How much charge puts LiHe⁴⁺'s 3dδ level at −8/9?

An electron in ℝ³ has H = −½Δ − λ(3/r_A + 2/r_B) in atomic units, with A and B fixed 1.5 apart. 3dδ is the lowest level with axial angular momentum 2. We enclose the coupling λ at which its energy is −8/9.

Bounds are rounded outwards (lower ones down, upper ones up), and the denominator ⟨P·WP⟩ is rounded down. Gaps come from the printed bounds.

Put ξ = (r_A+r_B)/1.5, η = (r_B−r_A)/1.5 and ψ = (x+iy)²e^(−ξ)P(ξ,η), with AB along z. Times 2r_Ar_B, the equation becomes LP = λWP, with W = 7.5ξ + 1.5η ≥ 6 and
LP = −(ξ²−1)(P_ξξ − 2P_ξ) − 6ξ(P_ξ − P) − (1−η²)(P_ηη − P) + 6ηP_η.
L is symmetric for the weight [(ξ²−1)(1−η²)]²e^(−2ξ), under which ξ and η are independent, with ⟨ξ⟩ = 77/26, ⟨ξ²⟩ = 257/26, ⟨ξ³⟩ = 1927/52, ⟨ξ⁴⟩ = 2017/13, ⟨η²⟩ = 1/7, ⟨η⁴⟩ = 1/21, ⟨η⁶⟩ = 5/231 and ⟨η⁸⟩ = 5/429.

λ is the lowest eigenvalue of this problem, and Temple's bound needs a floor ρ under the second. The values of 1/λ are the eigenvalues of the attraction relative to −½Δ + 8/9. For one charge Z they are (3/4)Z times 1/3 (once), 1/4, 1/5, …, from hydrogen's levels at m = 2. By Weyl's inequality, the sum's second is at most A's second plus B's first. So 1/λ₂ ≤ (9/4)(1/4) + (3/2)(1/3), and ρ = 16/17 will do. Adding the two top ones already gives λ ≥ 4/5.

L acts as
L(1) = 1 + 6ξ − η²,
L(η) = 7η + 6ξη − η³,
L(ξ) = −2 − 5ξ + 8ξ² − ξη²,
L(η²) = −2 + 15η² + 6ξη² − η⁴,
so P = 21 + ξ + 5η + 2η² has LP = 15 + 121ξ + 35η + 8ξ² + 30ξη + 9η² + 11ξη² − 5η³ − 2η⁴ and WP = 157.5ξ + 31.5η + 7.5ξ² + 39ξη + 7.5η² + 15ξη² + 3η³.
Then ⟨P·LP⟩/⟨P·WP⟩ ≈ 11400.00/13632.10, the mean, is between 0.83626 and 0.83627, so λ ≤ 0.83627. The residual f = LP − 0.84WP is
15 − 11.3ξ + 8.54η + 1.7ξ² − 2.76ξη + 2.7η² − 1.6ξη² − 7.52η³ − 2η⁴.
Averaged over η, f² is about 239.401 − 357.453ξ + 186.053ξ² − 39.1971ξ³ + 2.89000ξ⁴, and its exact coefficients give ⟨f²⟩ ≤ 15.7. The variance is at most ⟨f²/W⟩/⟨P·WP⟩, and W ≥ 6 puts that under 15.7/(6×13632.10) ≤ 0.000192. Temple's bound, mean − variance/(ρ − mean), is λ ≥ 0.83626 − 0.000192/(16/17 − 0.83627) ≥ 0.8344.

Goerisch's device recovers what W ≥ 6 wastes: for any polynomial w, ⟨f²/W⟩ ≤ 2⟨fw⟩ − ⟨Ww²⟩ + ⟨(f−Ww)²⟩/6. From 2.62 at w = 0, the best w of degrees (0,1) in ξ and η gives 2.06 (λ ≥ 0.83481), (1,2) gives 1.14 (λ ≥ 0.83546), (1,4) gives 1.11 (λ ≥ 0.83548), (2,6) gives 0.689 (λ ≥ 0.83577) and (4,8) gives 0.575 (λ ≥ 0.83585).

At w = 0, dropping any term but the 21 from 21 + ξ + 5η + 2η² leaves [0.820, 0.838] without 5η, [0.8290, 0.8368] without ξ and [0.8316, 0.8364] without 2η².

Lehmann's method maximizes Temple's bound over all P of given degrees in ξ and η, still with ρ = 16/17. The small w has the same degrees as P, and the large w, which the gap refers to, one more in ξ and two more in η. Each row raises whichever degree turns out to help more.
degrees | λ ≥ (small w) | λ ≥ (large w) | λ ≤ | gap/λ | time
(0,0) | 0.8144 | 0.8301 | 0.8386 | 1.0% | 1 ms
(0,1) | 0.8286 | 0.8335 | 0.8369 | 0.41% | 2 ms
(1,1) | 0.8330 | 0.8352 | 0.8364 | 0.14% | 4 ms
(1,2) | 0.83562 | 0.83594 | 0.83624 | 0.036% | 7 ms
(2,2) | 0.836063 | 0.836142 | 0.836210 | 0.0081% | 10 ms
(3,2) | 0.836140 | 0.836180 | 0.836207 | 0.0032% | 30 ms
(3,3) | 0.836181 | 0.836192 | 0.836205 | 0.0016% | 50 ms
(4,3) | 0.8361976 | 0.8362009 | 0.8362045 | 0.00043% | 70 ms
(5,3) | 0.8362016 | 0.8362031 | 0.8362044 | 0.00016% | 0.1 s

By scaling, charges 3 and 2 at the distance 1.5λ have the energy (−8/9)/λ². By the virial theorem, distance times energy falls as they part, so LiHe⁴⁺ at 1.5 has 3dδ below (−8/9)/0.836205 ≤ −1.063.